What does it cost to align the spins of Th²⁶⁺?

The thorium ion Th²⁶⁺ has 64 electrons and a fixed nucleus, with H = Σᵢ(−½∇ᵢ² − 90/rᵢ) + W (continuum, nonrelativistic, atomic units), where W sums 1/rᵢⱼ over 2016 pairs. Bound the lowest energy E(S) at total spin S = 0, 5, 10, 14, 19, 24, 27, 31 and 32, and compare it with the ground state's, E₀.

Bounds, including those on the percentage cost of full polarization, are rounded outwards (lower ones down, upper ones up). Gaps and percentages come from the printed numbers.

The Hartree–Fock determinant [Kr] 4d¹⁰ 4f¹⁴ 5s² 5p² ³P gives E₀ ≤ −24086. A multiplet of spin S or more has a component with 32 + S electrons up and 32 − S down, which fill levels separately. Without W, shell n holds n² of each at −4050/n²:

S | up, by shell | down, by shell | Σ 1/(2n²) | E(S) ≥
0 | 1 + 4 + 9 + 16 + 2 | 1 + 4 + 9 + 16 + 2 | 102/25 | −33048
5 | 1 + 4 + 9 + 16 + 7 | 1 + 4 + 9 + 13 | 3237/800 | −32775
10 | 1 + 4 + 9 + 16 + 12 | 1 + 4 + 9 + 8 | 399/100 | −32319
14 | 1 + 4 + 9 + 16 + 16 | 1 + 4 + 9 + 4 | 789/200 | −31955
19 | 1 + 4 + 9 + 16 + 21 | 1 + 4 + 8 | 1739/450 | −31302
24 | 1 + 4 + 9 + 16 + 25 + 1 | 1 + 4 + 3 | 265/72 | −29813
27 | 1 + 4 + 9 + 16 + 25 + 4 | 1 + 4 | 32/9 | −28800
31 | 1 + 4 + 9 + 16 + 25 + 8 | 1 | 28/9 | −25200
32 | 1 + 4 + 9 + 16 + 25 + 9 | 0 | 21/8 | −21263

This already excludes S = 32 for the ground state. Smearing the 64 electrons to Gaussians of width s lowers their repulsion, and their difference from a screening charge (charges q shaped like exp(−r²/a²)) has a positive Coulomb energy. Dropping that square gives Onsager's inequality W ≥ Σᵢu(rᵢ) − D, with u(r) = maxₛ[Σq erf(r/√(a² + s²))/r − 1/(√(2π)s)] and D = ΣΣqq′/√(π(a² + a′²)). That leaves independent electrons, whose lowest levels we add up. In −½∇² − 90/r + u with no condition on the spin, (q, a) = (2, 0.017), (6.8, 0.052), (17.7, 0.13), (36.9, 0.34) gives D ≤ 7655.29 and, per electron, the lower bounds 1s² −3581.52, 2s² −644.31, 2p⁶ −625.70, 3s² −181.52, 3p⁶ −172.04, 3d¹⁰ −153.85, 4s² −63.97, 4p⁶ −59.54, 4d¹⁰ −51.15, 4f¹⁴ −39.52, 5s² −30.61, 5p² −28.70, so E₀ ≥ −16808.22 − 7655.29 ≥ −24464.

Refitting the screening for each S, and taking a determinant of that spin, brackets each excitation energy:

S | determinant | E(S) ≤ | E(S) ≥ | E(S) − E₀
0 | [Kr] 4d¹⁰ 4f¹⁴ 5s² 5p² | −24086 | −24464 | 0 to 378
5 | [Kr] 4d¹⁰ 4f¹¹ 5s 5p³ 5d³ | −24045 | −24417 | 0 to 419
10 | [Kr] 4d⁹ 4f⁷ 5s 5p³ 5d⁵ 5f³ | −23943 | −24304 | 0 to 521
14 | [Kr] 4d⁵ 4f⁷ 5s 5p³ 5d⁵ 5f⁷ | −23811 | −24161 | 0 to 653
19 | [Ar] 3d⁹ 4s 4p³ 4d⁵ 4f⁷ 5s 5p³ 5d⁵ 5f⁷ 5g⁵ | −23472 | −23801 | 285 to 992
24 | [Ne] 3s² 3p⁵ 3d⁵ 4s 4p³ 4d⁵ 4f⁷ 5s 5p³ 5d⁵ 5f⁷ 5g⁹ 6s | −22676 | −22972 | 1114 to 1788
27 | [Ne] 3s 3p³ 3d⁵ 4s 4p³ 4d⁵ 4f⁷ 5s 5p³ 5d⁵ 5f⁷ 5g⁹ 6s 6p³ | −22120 | −22392 | 1694 to 2344
31 | 1s² 2s 2p³ 3s 3p³ 3d⁵ 4s 4p³ 4d⁵ 4f⁷ 5s 5p³ 5d⁵ 5f⁷ 5g⁹ 6s 6p³ 6d⁴ | −19419 | −19630 | 4456 to 5045
32 | 1s 2s 2p³ 3s 3p³ 3d⁵ 4s 4p³ 4d⁵ 4f⁷ 5s 5p³ 5d⁵ 5f⁷ 5g⁹ 6s 6p³ 6d⁵ | −15745 | −15922 | 8164 to 8719

Here are the certificates for four of these rows. For S = 14, (q, a) = (2.7, 0.02), (10.2, 0.066), (24, 0.18), (26.6, 0.51) and D ≤ 6985.58 (the unrounded sum of self-energies near 145, 629, 1277, 553 and cross terms near 451, 404, 159, 1441, 595, 1332). For S = 19, (q, a) = (2.4, 0.019), (9.1, 0.06), (22.8, 0.17), (29.2, 0.52) and D ≤ 6694.71 (the unrounded sum of self-energies near 121, 551, 1220, 654 and cross terms near 392, 361, 152, 1299, 573, 1373). For S = 27, (q, a) = (2.4, 0.019), (9.2, 0.062), (17.2, 0.19), (34.7, 0.53) and D ≤ 5763.03 (the unrounded sum of self-energies near 121, 545, 621, 906 and cross terms near 384, 244, 177, 893, 675, 1196). For S = 32, (q, a) = (2.7, 0.032), (9.3, 0.1), (22.4, 0.27), (29.1, 0.62) and D ≤ 4776.19 (the unrounded sum of self-energies near 90.9, 345, 741, 545 and cross terms near 270, 251, 143, 816, 486, 1088). Lower bounds on the filled levels:

subshell | S = 14 | S = 19 | S = 27 | S = 32
1s | 1↑ 1↓ −3596.68 | 1↑ 1↓ −3605.42 | 1↑ 1↓ −3646.56 | 1↑ −3747.08
2s | 1↑ 1↓ −658.90 | 1↑ 1↓ −667.45 | 1↑ 1↓ −701.82 | 1↑ −753.20
2p | 3↑ 3↓ −640.22 | 3↑ 3↓ −648.87 | 3↑ 3↓ −684.81 | 3↑ −743.66
3s | 1↑ 1↓ −194.82 | 1↑ 1↓ −201.05 | 1↑ −222.60 | 1↑ −244.36
3p | 3↑ 3↓ −185.50 | 3↑ 3↓ −191.95 | 3↑ −214.63 | 3↑ −238.60
3d | 5↑ 5↓ −167.71 | 5↑ 4↓ −174.78 | 5↑ −200.16 | 5↑ −227.24
4s | 1↑ 1↓ −72.99 | 1↑ −76.26 | 1↑ −85.63 | 1↑ −94.67
4p | 3↑ 3↓ −68.61 | 3↑ −71.95 | 3↑ −81.66 | 3↑ −91.35
4d | 5↑ −60.40 | 5↑ −63.92 | 5↑ −74.45 | 5↑ −84.87
4f | 7↑ −49.41 | 7↑ −53.28 | 7↑ −65.22 | 7↑ −75.62
5s | 1↑ −33.97 | 1↑ −35.16 | 1↑ −38.48 | 1↑ −42.39
5p | 3↑ −31.96 | 3↑ −33.14 | 3↑ −36.50 | 3↑ −40.57
5d | 5↑ −28.29 | 5↑ −29.47 | 5↑ −32.91 | 5↑ −37.06
5f | 7↑ −23.63 | 7↑ −24.78 | 7↑ −28.24 | 7↑ −32.09
5g | empty | 4↑ −19.97 | 9↑ −22.71 | 9↑ −25.83
6s | empty | 1↑ −20.01 | 1↑ −21.24 | 1↑ −22.78
6p | empty | empty | 3↑ −20.27 | 3↑ −21.84
6d | empty | empty | empty | 5↑ −20.06

So E(14) ≥ −17174.44 − 6985.58 ≥ −24161, E(19) ≥ −17105.73 − 6694.71 ≥ −23801, E(27) ≥ −16628.96 − 5763.03 ≥ −22392 and E(32) ≥ −11145.13 − 4776.19 ≥ −15922. As −23801 > −24086, every ground state of Th²⁶⁺ has S ≤ 18. S = 14 is not excluded: its determinant is 275 above the best one, but its gap is 350. Between neighbouring rows the bounds prove E(14) < E(19), E(19) < E(24), E(24) < E(27), E(27) < E(31) and E(31) < E(32).

Each gap, split by evaluating the steps in the determinant, against its exchange energy X (uncertified):

S | gap | smearing loss | dropped square | the rest | X | gap/X
0 | 378 | 164 | 210 | 4 | 392 | 0.96
5 | 372 | 162 | 207 | 3 | 388 | 0.96
10 | 361 | 156 | 201 | 4 | 383 | 0.94
14 | 350 | 151 | 195 | 4 | 381 | 0.92
19 | 329 | 141 | 186 | 2 | 378 | 0.87
24 | 296 | 125 | 169 | 2 | 363 | 0.82
27 | 272 | 114 | 157 | 1 | 359 | 0.76
31 | 211 | 85 | 124 | 2 | 331 | 0.64
32 | 177 | 65 | 110 | 2 | 308 | 0.57

From S = 0 to 32 the antiparallel pairs, which no Fermi hole keeps apart, go from 1024 to 0, and the smearing loss from 42% to 21% of X. Full polarization costs between 33.8% and 35.7% of the total binding energy.